A particle on a graph of six sites and seven bonds with four leads

A particle hops with amplitude −1 along the bonds 1–2, 2–3, 3–4, 3–5, 4–5, 4–6, 5–6, and along semi-infinite chains: one at site 2, one at site 4 and two at site 6. The graph's sites have energies ε, and the chains' sites 0. Is the bottom of the spectrum, E₀, a bound state below the band edge −2?
  (a) ε = (0, 1, 0, 0, −1, 1)
  (b) ε = (1, 1, 1, 0, 1, 0)
  (c) ε = (3, 0, 0, 2, 2, 3)
  (d) ε = (0, 1, 0, 0, 0, 0)

Bounds are rounded outwards (lower ones down, upper ones up). Percentages come from the rounded numbers as printed.

(a) No hopping is positive, so for any positive ψ, H minus the ratios Hψ/ψ is a sum of squares. The least ratio is therefore a lower bound, even if ψ is not normalizable. Let ψ change by a factor x with each step out along a chain, where the ratio is then −x − 1/x. With x = 3/8 and ψ = (2, 6, 20, 25, 30, 17), Hψ on the graph is
  −6, 6 − 2 − 20 − 9/4 = −73/4, −6 − 25 − 30 = −61, −20 − 30 − 17 − 75/8 = −611/8, −30 − 20 − 25 − 17 = −92, 17 − 25 − 30 − 51/4 = −203/4
The least ratio is −46/15 there and −73/24 outside, so E₀ ≥ −46/15 ≥ −3.0667.

For an upper bound, take x = 3/8 and ψ = (1, 2, 6, 7, 9, 5). A chain at site i has the amplitudes ψᵢx, ψᵢx², …, which add ψᵢ²x²/(1 − x²) to the squared norm and −2ψᵢ²x/(1 − x²) to the energy. Over the chains Σψᵢ² = 103, so ⟨H⟩ = [−2(2 + 12 + 42 + 54 + 63 + 35 + 45) + 4 − 81 + 25 − 103·(48/55)]/[196 + 103·(9/55)] ≤ −3.0438. As that is below −2, the particle binds.

Hence −3.0667 ≤ E₀ ≤ −3.0438, a gap of 2.2% of the trial state's binding energy (3.0438 − 2 = 1.0438). Numerically (uncertified) E₀ ≈ −3.0490, so the lower bound has 77% of the slack.

(b) With x = 5/11 and ψ = (2, 5, 13, 25, 17, 24), Hψ is
  2 − 5 = −3, 5 − 2 − 13 − 25/11 = −135/11, 13 − 5 − 25 − 17 = −34, −13 − 17 − 24 − 125/11 = −719/11, 17 − 13 − 25 − 24 = −45, −25 − 17 − 240/11 = −702/11
The least ratio is −117/44 there and −146/55 outside, so E₀ ≥ −117/44 ≥ −2.6591.

For an upper bound, take x = 1/2 and ψ = (0, 1, 3, 6, 4, 6). Over the chains Σψᵢ² = 109, so ⟨H⟩ = [−2(3 + 18 + 12 + 24 + 36 + 24) + 1 + 9 + 16 − 109·(4/3)]/[98 + 109·(1/3)] = −1060/403 ≤ −2.6302. As that is below −2, the particle binds.

Hence −2.6591 ≤ E₀ ≤ −2.6302, a gap of 4.6% of the trial state's binding energy (2.6302 − 2 = 0.6302). Numerically E₀ ≈ −2.6370, so the lower bound has 76% of the slack.

(c) With x = 9/11 and ψ = (5, 25, 25, 14, 12, 8), Hψ is
  15 − 25 = −10, −5 − 25 − 225/11 = −555/11, −25 − 14 − 12 = −51, 28 − 25 − 12 − 8 − 126/11 = −313/11, 24 − 25 − 14 − 8 = −23, 24 − 14 − 12 − 144/11 = −166/11
The least ratio is −51/25 there and −202/99 outside, so E₀ ≥ −202/99 ≥ −2.0405.

For an upper bound, take x = 5/6 and ψ = (2, 9, 9, 5, 4, 3). Over the chains Σψᵢ² = 124, so ⟨H⟩ = [−2(18 + 81 + 45 + 36 + 20 + 15 + 12) + 12 + 50 + 32 + 27 − 124·(60/11)]/[216 + 124·(25/11)] ≤ −2.0275. As that is below −2, the particle binds.

Hence −2.0405 ≤ E₀ ≤ −2.0275, a gap of 47% of the trial state's binding energy (2.0275 − 2 = 0.0275). Numerically E₀ ≈ −2.0290, so the lower bound has 88% of the slack.

(d) With x = 2/5 and ψ = (2, 5, 14, 19, 17, 17), Hψ is
  −5, 5 − 2 − 14 − 2 = −13, −5 − 19 − 17 = −41, −14 − 17 − 17 − 38/5 = −278/5, −14 − 19 − 17 = −50, −19 − 17 − 68/5 = −248/5
The least ratio is −50/17 there and −29/10 outside, so E₀ ≥ −50/17 ≥ −2.9412.

For an upper bound, take x = 2/5 and ψ = (1, 2, 6, 8, 7, 7). Over the chains Σψᵢ² = 166, so ⟨H⟩ = [−2(2 + 12 + 48 + 42 + 56 + 56 + 49) + 4 − 166·(20/21)]/[203 + 166·(4/21)] ≤ −2.9157. As that is below −2, the particle binds.

Hence −2.9412 ≤ E₀ ≤ −2.9157, a gap of 2.8% of the trial state's binding energy (2.9157 − 2 = 0.9157). Numerically E₀ ≈ −2.9182, so the lower bound has 90% of the slack.